Weighted clusters for the spin-1/2 J–Q model on a bond-depleted face-centred cubic lattice, J = (1, 1, 0.4, 0.3), Q = 2

Spins 1/2 sit on an infinite face-centred cubic lattice with 1/6 of its bonds removed. Its 3D cell has four sites (A1 to A4), and A2(−1,0,0) is A2 shifted by (−1,0,0) cells. Each cell's 20 bonds form four symmetry classes:
class 1, J₁ = 1: A1–A2(−1,0,0), A1–A2(0,−1,0), A1–A3, A1–A3(1,1,0), A2–A4, A2–A4(1,1,0), A3–A4(−1,0,1), A3–A4(0,−1,1) (making separate nets)
class 2, J₂ = 1: A1–A2, A1–A3(0,1,0), A2–A4(0,1,0), A3–A4(0,0,1) (making chains)
class 3, J₃ = 0.4: A1–A1(0,1,0), A2–A2(1,0,0), A3–A3(1,0,0), A4–A4(0,1,0) (making chains)
class 4, J₄ = 0.3: A1–A1(1,0,0), A2–A2(0,1,0), A3–A3(0,1,0), A4–A4(1,0,0) (making chains)
H = Σ J Sᵢ·Sⱼ − Q Σ R counts each bond once, with Q = 2 and ħ = 1. Each cell has a term R on the rings A1–A1(0,1,0)–A1(1,1,0)–A1(1,0,0), A2–A2(0,1,0)–A2(1,1,0)–A2(1,0,0), A3–A3(0,1,0)–A3(1,1,0)–A3(1,0,0) and A4–A4(0,1,0)–A4(1,1,0)–A4(1,0,0). On a ring 1–2–3–4, R = Π₁₂Π₃₄ + Π₁₄Π₂₃, with the singlet projector Πᵢⱼ = 1/4 − Sᵢ·Sⱼ. Bound the ground-state energy per site, e.

Bounds are rounded outwards (lower ones down, upper ones up). Unless stated otherwise, gaps and percentages come from the printed numbers.

Let c₁, c₂, c₃, c₄ be the means of ⟨S·S⟩ over each class and r that of ⟨R⟩ over the rings. Then e = 2c₁ + c₂ + 0.4 c₃ + 0.3 c₄ − 2r. One bond has S·S = −3/4, 1/4 at total spin 0, 1, with levels −0.75, 0.25 in classes 1 and 2; −0.3, 0.1 in class 3; −0.225, 0.075 in class 4. R lies between 0 and 3/2. Term by term, e ≥ −3 × 0.75 − 0.3 − 0.225 − 3 = −5.7750.

Any state bounds e from above. These repeat a unit along the given cell vectors, perhaps with commuting or disjoint gates on top, so that interval arithmetic can evaluate them on the infinite lattice.
optimized unit | repeated by | e ≤
eight unentangled spins | (1,1,0) (1,−1,0) (0,0,1) | −1.425 + 10⁻⁶
one 16-site cluster | (2,0,0) (1,1,−1) (0,2,0) | −1.7333
one 16-site cluster joined by four 4-site gates | (2,0,0) (1,1,−1) (0,2,0) | −1.8868

For Anderson's cluster bound, spread one cell's total couplings, 8 for c₁, 4 for c₂, 1.6 for c₃, 1.2 for c₄ and −8 for r, over the matching terms in a cluster, to make an operator W. Averaged over its symmetry copies, ⟨W⟩ = 4e in the ground state, so e ≥ λ/4 for its lowest eigenvalue λ. The weights can be tuned, and other terms added with weights that cancel over equivalent places, since neither changes that average. These are six of 49 clusters tried with tuned weights, each the best trade-off of bound and simplicity in its size range, except V, picked as a weaker contrast:
I, a square with two of its 24 neighbours: A1, A3, A3(1,0,0), A3(1,1,0), A3(0,1,0), A4(1,0,1)
II, a class-1 bond with seven of its 16 neighbours: A1, A2(−1,0,0), A1(−1,0,0), A2(−1,−1,0), A2, A2(0,−1,0), A1(0,1,0), A1(−1,1,0), A1(0,−1,0)
III, a class-3 bond with nine of its 16 neighbours: A1, A1(0,1,0), A1(0,2,0), A2, A3(0,1,0), A2(−1,0,0), A3(1,1,0), A1(1,0,0), A1(−1,0,0), A1(1,1,0), A1(−1,1,0)
IV, a class-3 bond with ten of its 16 neighbours: A1, A1(0,1,0), A1(0,−1,0), A2, A3(0,1,0), A2(−1,0,0), A3(1,1,0), A1(1,0,0), A1(−1,0,0), A1(1,1,0), A1(−1,1,0), A1(0,2,0)
V, A1 with its ten neighbours and two further sites: A1, A1(0,−1,0), A1(0,1,0), A2, A3(0,1,0), A3, A2(0,−1,0), A1(1,0,0), A1(−1,0,0), A2(−1,0,0), A3(1,1,0), A3(1,0,0), A2(−1,−1,0)
VI, a class-3 bond with twelve of its 16 neighbours: A1, A1(0,1,0), A1(0,−1,0), A2, A3(0,1,0), A2(−1,0,0), A3(1,1,0), A1(1,0,0), A1(−1,0,0), A1(1,1,0), A1(−1,1,0), A1(0,2,0), A3, A2(0,−1,0)

The table has certified lower bounds on e, with the number of free weights in brackets. The gap is from a row's best bound to the best trial state's energy, relative to 1.6368, that state's depth below the infinite-temperature energy −0.25.
cluster | sites | bonds by class | equal weights | tuned weights | added pair terms | added four-site terms | gap | seconds
I | 6 | 3+2+2+2 | −3.4098 | −3.3856 (5) | −3.3842 (6) | none free | 91% | 0.1
II | 9 | 6+3+5+4 | −3.3589 | −2.9334 (15) | −2.9297 (24) | −2.9252 (90) | 63% | 4
III | 11 | 8+4+6+4 | −3.0322 | −2.3939 (8) | −2.3505 (14) | −2.3284 (37) | 27% | 2
IV | 12 | 8+4+7+4 | −3.0002 | −2.3057 (9) | −2.2861 (20) | not run | 24% | 1
V | 13 | 12+6+6+6 | −3.3600 | −2.8082 (12) | −2.8066 (25) | not run | 56% | 9
VI | 14 | 10+6+7+6 | −3.1626 | −2.2439 (12) | −2.2278 (29) | not run | 21% | 8
On VI, tuned weights close 72% of the gap from −3.1626 and added pair terms 1.3%. The 12 sites of IV beat the 13 of V by 0.5205.

Number the sites of VI from 1 to 14. Each row's terms share its weight evenly.
for | terms | equal weight | mean in a ground state of that W | tuned weight
c₁ | 1–6, 1–7 | 1.6 | −0.068 | 3.31
c₁ | 1–13, 1–14 | 1.6 | −0.060 | 3.65
c₁ | 2–4, 2–5 | 1.6 | −0.073 | 0.56
c₁ | 4–8, 5–9 | 1.6 | −0.093 | 0.31
c₁ | 6–11, 7–10 | 1.6 | −0.061 | 0.17
c₂ | 1–4, 1–5 | 4/3 | 0.068 | 0.96
c₂ | 3–13, 3–14 | 4/3 | −0.492 | 1.46
c₂ | 6–9, 7–8 | 4/3 | 0.052 | 1.58
c₃ | 1–2 | 8/35 | −0.637 | 0.45
c₃ | 1–3 | 8/35 | 0.045 | 5.32
c₃ | 2–12 | 8/35 | −0.069 | 1.1
c₃ | 4–6, 5–7 | 16/35 | −0.596 | 0.07
c₃ | 8–10, 9–11 | 16/35 | −0.688 | −5.34
c₄ | 1–8, 1–9 | 0.4 | −0.215 | 4.73
c₄ | 2–10, 2–11 | 0.4 | −0.215 | −3.62
c₄ | 4–14, 5–13 | 0.4 | −0.283 | 0.09
r | 1–2–10–8, 9–11–2–1 | −8 | 1.320 | −8
Equal weights let c₂ be −0.492 on 3–13 but 0.068 on the equivalent 1–4. Tuning gives these two terms the weights 0.73 and 0.48, and both means become 0.071 in a mixture of the tuned W's lowest states. For total Sᶻ = 0, 1, 2, 3, 4, W's lowest levels are −8.9778, −8.9778, −8.9768, −8.9768, −8.9768, and no other sector goes below the least of them. With these rounded weights, interval Cholesky factorization proves W ≥ −8.9778, so e ≥ −2.2445. The table's −2.2439 comes from a separate certificate, with the weights tuned to seven decimals.

That optimum still tells apart operators that the lattice makes equivalent. Added terms equalize the sets (a), (b) and (c) in turn, each the best of up to four tried, using eight of the 17 further free weights.
set | added terms | mean just before its turn | weight
(a) | S·S on 1–10, 1–11 | 0.148 | −1.46
(a) | S·S on 2–8, 2–9 | 0.156 | 0.02
(a) | S·S on 3–8, 3–9 | 0.195 | 1.04
(a) | S·S on 6–14, 7–13 | 0.216 | 0.21
(a) | S·S on 10–12, 11–12 | 0.201 | 0.19
(b) | S·S on 2–6, 2–7 | 0.100 | −0.39
(b) | S·S on 4–10, 5–11 | 0.111 | −0.1
(b) | S·S on 8–14, 9–13 | 0.145 | 0.49
(c) | S·S on 3–6, 3–7 | 0.160 | 0.33
(c) | S·S on 4–11, 5–10 | 0.113 | −0.38
(c) | S·S on 8–13, 9–14 | 0.134 | 0.05
The 17 earlier weights are now 3.46, 3.85, 0.75, 0.2, −0.26, 1.54, 1.2, 1.26, 0.43, 5.41, 1.26, 0.15, −5.65, 4.55, −3.46, 0.11, −8. With this rounding, W ≥ −8.9286, so e ≥ −2.2322, a gain of 0.0123. With unrounded weights, the three steps bring 61.7%, 21.6% and 16.7% of the gain. The table's −2.2278 comes from a separate certificate, with all 29 free weights tuned to seven decimals.

The best lower bound is the table's entry for VI with added pair terms, whose certificate isn't printed. So −2.2278 ≤ e ≤ −1.8868, which is 0.4618 to 0.8028 below the unentangled state's −1.425. Diagonalizing 20 sites with periods (2,−1,0) (1,2,0) (0,0,1) gives an uncertified −1.2685, which the upper bound rules out for the infinite lattice.
uncertified mean | optimum of cluster VI | best trial state | difference × coefficient in e
c₁ | −0.1308 | −0.1550 | −0.0484
c₂ | 0.0840 | 0.1484 | 0.0644
c₃ | −0.3282 | −0.3285 | −0.0001
c₄ | −0.3162 | −0.3194 | −0.0010
r | 0.9120 | 0.7490 | 0.3260
The last column adds up to 0.3409, which differs from cluster VI's gap of 0.3410 owing to rounding.

Retuning cluster IV, without added terms, at other values of Q gives these bounds, beside some of its uncertified means:
Q | e ≥ | r
0.5 | −1.1161 | 0.54
1 | −1.4535 | 0.78
1.5 | −1.8665 | 0.86
2.5 | −2.7588 | 0.92
3 | −3.2208 | 0.93
4 | −4.1568 | 0.94
Used as a trial state at another Q, the original ground state has energy e + (−r)(Q − 2), which can't be below that row's bound. Since e ≤ −1.8868, Q = 4 gives r ≤ (−4.1568 + 1.8868)/(−2) ≤ 1.135 and Q = 0.5 gives r ≥ (−1.1161 + 1.8868)/1.5 ≥ 0.513.